25 + 2 unequal charges on the sphere S³ with the Coulomb repulsion 1/r

27 classical particles lie on the unit sphere in ℝ⁴: 25 of kind A with charge q = 1 and 2 of kind B with charge q = 4. A pair at chord distance r has the energy qq′ times 1/r. Enclose the lowest total energy E₀.

Bounds are rounded outwards (lower ones down, upper ones up). Unless stated otherwise, gaps come from the printed bounds.

With t = x·y = 1 − r²/2, two unit charges have f(t) = 1/(2 − 2t)^(1/2). The zonal polynomials of S³ are P₁ = t, P₂ = (4t² − 1)/3, P₃ = 2t³ − t, P₄ = (16t⁴ − 12t² + 1)/5, … By the addition theorem, Σ_ij z_i z_j P_k(t_ij) ≥ 0 for any weights z.

First take z = q. Then any h = Σ c_k P_k ≤ f with c₁, c₂, … ≥ 0 gives E₀ ≥ [1089c₀ − 57h(1)]/2, as Σq = 33 and Σq² = 57. That is the Delsarte–Yudin problem for M = 363/19 ≈ 19.105 equal particles. If their low multipoles vanished, a particle's partners would have Σ t^j = M⟨t^j⟩ − 1, with the uniform average ⟨t^j⟩, that is −1, 3.7763, −1, 1.3882, −1, … The best h of degree m touches f at the nodes t of their Gauss or Radau rule, with weights w, and proves 28.5 Σ w f. The table uses the unrounded t and w.
m | t (w) | f(t) | lower bound
1 | −0.055 (18.11) | 0.6884 | 355.1
2 | −1 (3.39), 0.162 (14.72) | 0.5000, 0.7726 | 372.3
3 | −0.563 (8.04), 0.350 (10.07) | 0.5657, 0.8770 | 381.20
4 | −1 (0.91), −0.422 (8.43), 0.395 (8.77) | 0.5000, 0.5930, 0.9091 | 382.57

A single h touches f at the same t for all pairs, whatever their charges. Instead give pairs of the kinds a and b their own h_ab = c_ab + Σ G_k[a, b] P_k ≤ f. If the matrices G_k are positive semidefinite, each multipole term T_k = ½ Σ_ij q_i q_j G_k[a_i, a_j] P_k(t_ij) is nonnegative, and E is a constant plus Σ_pairs qq′(f − h_ab) + Σ T_k. A certificate of degree 4, checked in interval arithmetic, is
h_AA = 0.80129 + 0.5203 P₁ + 0.3422 P₂ + 0.1919 P₃ + 0.0687 P₄
h_AB = 0.78133 + 0.4472 P₁ + 0.2344 P₂ + 0.0865 P₃ + 0.0117 P₄
h_BB = 0.75983 + 0.3844 P₁ + 0.1606 P₂ + 0.039 P₃ + 0.002 P₄
The G_k pass an exact positivity test, with determinants 1.5×10⁻⁵, 1.4×10⁻⁵, 1.9×10⁻⁶, 5.1×10⁻⁷. The constant is qq′c_ab for each pair, less ½q² Σ_k G_k[a, a] for each particle:
E₀ ≥ 300 × 0.80129 + 200 × 0.78133 + 16 × 0.75983 − 12.5 × 1.1231 − 16 × 0.586 = 385.39553.

Semidefinite programs give the best certificates. The middle columns are the dual optimum's nearest shell with at least 0.05 partners, as t (partners), and are uncertified.
degree | A around A | A around B | B around B | lower bound | seconds
1 | −0.01 (24) | −0.109 (25) | −0.217 (1) | 355.6 | 0.07
2 | 0.23 (19.42) | 0.073 (20.38) | −0.113 (1) | 373.1 | 0.09
4 | 0.524 (10.06) | 0.216 (16.03) | −0.114 (0.56) | 385.41 | 0.1
5 | 0.56 (8.57) | 0.278 (12.76) | −0.053 (1) | 386.505 | 0.2
6 | 0.565 (8.28) | 0.292 (12.73) | −0.012 (0.55) | 386.640 | 0.2
10 | 0.566 (8.02) | 0.293 (13.76) | −0.682 (0.55) | 386.660 | 0.3
18 | 0.566 (8.02) | 0.294 (13.74) | −0.683 (0.56) | 386.660 | 0.6

The best of 800 numerical descents has its nearest pairs in these ranges (up to four in a row).
pairs | t (partners) | energy of all such pairs
A around A | 0.69 to 0.37 (8.08), 0.3 to 0.28 (0.48), 0.2 to −0.43 (10.96), −0.53 to −0.54 (0.56) | 235.281
A around B | 0.33 to 0.23 (12), −0.31 to −0.4 (5), −0.47 to −0.52 (4), −0.59 (2) | 140.084
B around B | 0.03 (1) | 11.495
So 386.660 ≤ E₀ ≤ 386.860. Relative to the correlation energy (the 51.13 saved over random positions), the gap is 8.4% with a single h of degree 4, and with matrices 61% at degree 1, 27% at 2, 2.8% at 4, 0.69% at 5, 0.43% at 6, 0.39% at 10 and 0.39% at 18.

From unrounded values, the last gap comes from f − h on AA pairs (49%), T₆ (23%), f − h on AB pairs (7%), T₅ (5%) and other terms, each no larger (16% in all). In the degree-18 certificate, the top eigenvectors of G₁, G₂, …, times the charges, weight a B 3.33, 2.5, 1.44, 0.24, −0.98, −2.03 times as much as an A, against the charge ratio 4.